Free energy of a lattice gas with plaquette interactions

Each site of the infinite square lattice is empty (0) or occupied (1). Every 2×2 block has Boltzmann weight 1 with no particle or three particles; 2 with one particle or four particles; and is otherwise forbidden. Bound κ = lim Z^(1/N), where Z sums these weights on a rectangle of N sites with free boundaries. The free energy per site is −kT ln κ.

Bounds are rounded outwards (lower ones down, upper ones up), and the gaps between them come from the printed numbers.

Let λₙ and μₙ be the growth factors of Z per row on an open strip and on a cylinder, with rows of n sites. Building Z column by column instead uses a matrix S that is symmetric, because the weights are mirror symmetric. Rayleigh's principle for S, with half of a strip as trial vector, gives κ^(n−m) ≥ λₙ/λₘ for odd m < n, and tr Sⁿ gives κⁿ ≤ μₙ for even n (Calkin–Wilf).

Each growth factor is the top eigenvalue of a transfer matrix T. Rows equivalent under spatial symmetry form one class, as do those joined by a slash, which continue alike. Entry (i, j) sums the weights of all rows of class j that can follow one of class i. Rows that are forbidden, or that nothing can follow, are left out.

Strip of 1, on 0, 1: T = [1 1; 1 1], so λ₁ = 2.
Strip of 2, on 00, 01, 11: T = [1 4 0; 2 0 1; 0 2 2] has the characteristic factor x³ − 3x² − 8x + 18, so λ₂ ≈ 3.8649.
Cylinder of 2, joined both ways round, on 00, 01, 11: T = [1 8 0; 4 0 1; 0 2 4] has the characteristic factor x³ − 5x² − 30x + 130, so μ₂ ≈ 6.5500.
Strip of 3, on 000, 001, 010/101, 011, 111: T = [1 4 8 0 0; 2 4 0 2 0; 4 0 0 0 1; 0 2 0 1 2; 0 0 2 4 4] maps (53, 35, 30, 19, 33) to (433, 284, 245, 155, 268), so 284/35 ≤ λ₃ ≤ 433/53. Numerically, λ₃ ≈ 8.1470.
Cylinder of 3, on 000, 001, 011, 111: T = [1 12 0 0; 4 0 0 0; 0 0 0 2; 0 0 6 8] has the characteristic factor x² − 8x − 12, so μ₃ = 4 + 2√7 ≈ 9.2915.
Strip of 4, on 0000, 0001, 0010, 0011, 0101, 0110, 0111, 1001, 1011, 1111: T = [1 4 8 0 16 0 0 4 0 0; 2 4 8 2 0 0 0 0 4 0; 4 8 0 0 0 0 2 0 0 0; 0 2 0 0 0 2 4 4 0 0; 8 0 0 0 0 0 0 0 0 1; 0 0 0 4 0 0 0 0 0 2; 0 0 2 4 0 0 2 0 1 4; 4 0 0 8 0 0 0 0 0 0; 0 4 0 0 0 0 1 0 0 2; 0 0 0 0 2 2 8 0 4 8] maps (19, 11, 10, 4, 9, 2, 5, 6, 4, 9) to (311, 186, 174, 70, 161, 34, 86, 108, 67, 150), so 311/19 ≤ λ₄ ≤ 108/6. Numerically, λ₄ ≈ 17.012.
Cylinder of 4, on 0000, 0001, 0011, 0101, 0111, 1111: T = [1 16 0 32 0 0; 4 16 0 0 4 0; 0 0 8 0 0 0; 16 0 0 0 0 1; 0 4 0 0 1 4; 0 0 0 2 16 16] has the characteristic factor x⁵ − 34x⁴ − 337x³ + 18836x² − 104354x − 540800, so μ₄ ≈ 26.869.
Cylinder of 6, on 000000, 000001, 000011, 000101, 000111, 001001, 001011, 001111, 010101, 010111, 011011, 011111, 111111: T = [1 24 0 96 0 48 0 0 128 0 0 0 0; 4 48 0 64 4 0 0 0 0 16 0 0 0; 0 0 8 0 0 0 32 8 0 0 0 0 0; 16 64 0 0 0 0 0 0 0 0 0 4 0; 0 4 0 0 16 16 0 0 0 0 4 16 0; 16 0 0 0 32 0 0 0 0 0 0 0 0; 0 0 16 0 0 0 0 4 0 0 0 0 0; 0 0 8 0 0 0 8 32 0 0 0 0 0; 64 0 0 0 0 0 0 0 0 0 0 0 1; 0 16 0 0 0 0 0 0 0 0 0 1 4; 0 0 0 0 8 0 0 0 0 0 0 0 4; 0 0 0 4 16 0 0 0 0 1 0 12 16; 0 0 0 0 0 0 0 0 2 24 12 96 64], so μ₆ ≈ 118.80.

Each eigenvalue lies between a Rayleigh quotient and the largest ratio (Tv)ᵢ/vᵢ of a positive vector (Collatz–Wielandt), and what follows uses those enclosures unrounded, or the exact values. The table skips some odd n, takes the best m, and gives the least gap so far in ln κ over the estimated entropy, Δ ≈ 0.21 per site.
n | m | κ ≥ | κ ≤ | gap/Δ | time
2 | 1 | 1.9324 | 2.5594 | 134% | <0.01 s
3 | 1 | 2.0182 | – | 113% | <0.01 s
4 | 3 | 2.0881 | 2.2768 | 41% | <0.01 s
5 | 3 | 2.1324 | – | 31% | <0.01 s
6 | 5 | 2.1386 | 2.2172 | 17% | <0.01 s
8 | 5 | 2.1635 | 2.1967 | 7.3% | <0.01 s
10 | 7 | 2.1709 | 2.1879 | 3.7% | 0.02 s
12 | 7 | 2.1741 | 2.1836 | 2.1% | 0.05 s
14 | 7 | 2.1755 | 2.1814 | 1.3% | 0.2 s
15 | 13 | 2.1776 | – | 0.83% | 0.2 s
16 | 9 | 2.1764 | 2.1802 | 0.57% | 1 s

Parity matters here: λ₇/λ₆ = 2.198 exceeds κ and μ₃^(1/3) = 2.102 is below κ.

Altogether 2.1776 ≤ κ ≤ 2.1802, so 0.7782 ≤ ln κ ≤ 0.7795. With all weights raised to the powers 1 ∓ 0.1, μ₁₆ gives κ ≤ 2.0616 and κ ≤ 2.3093. As ln κ is convex in that power, chords to κ ≥ 2.1776 bound its slope, the mean log weight per site: 0.547 ≤ ⟨ln w⟩ ≤ 0.588. So the entropy has 0.190 ≤ ln κ − ⟨ln w⟩ ≤ 0.233.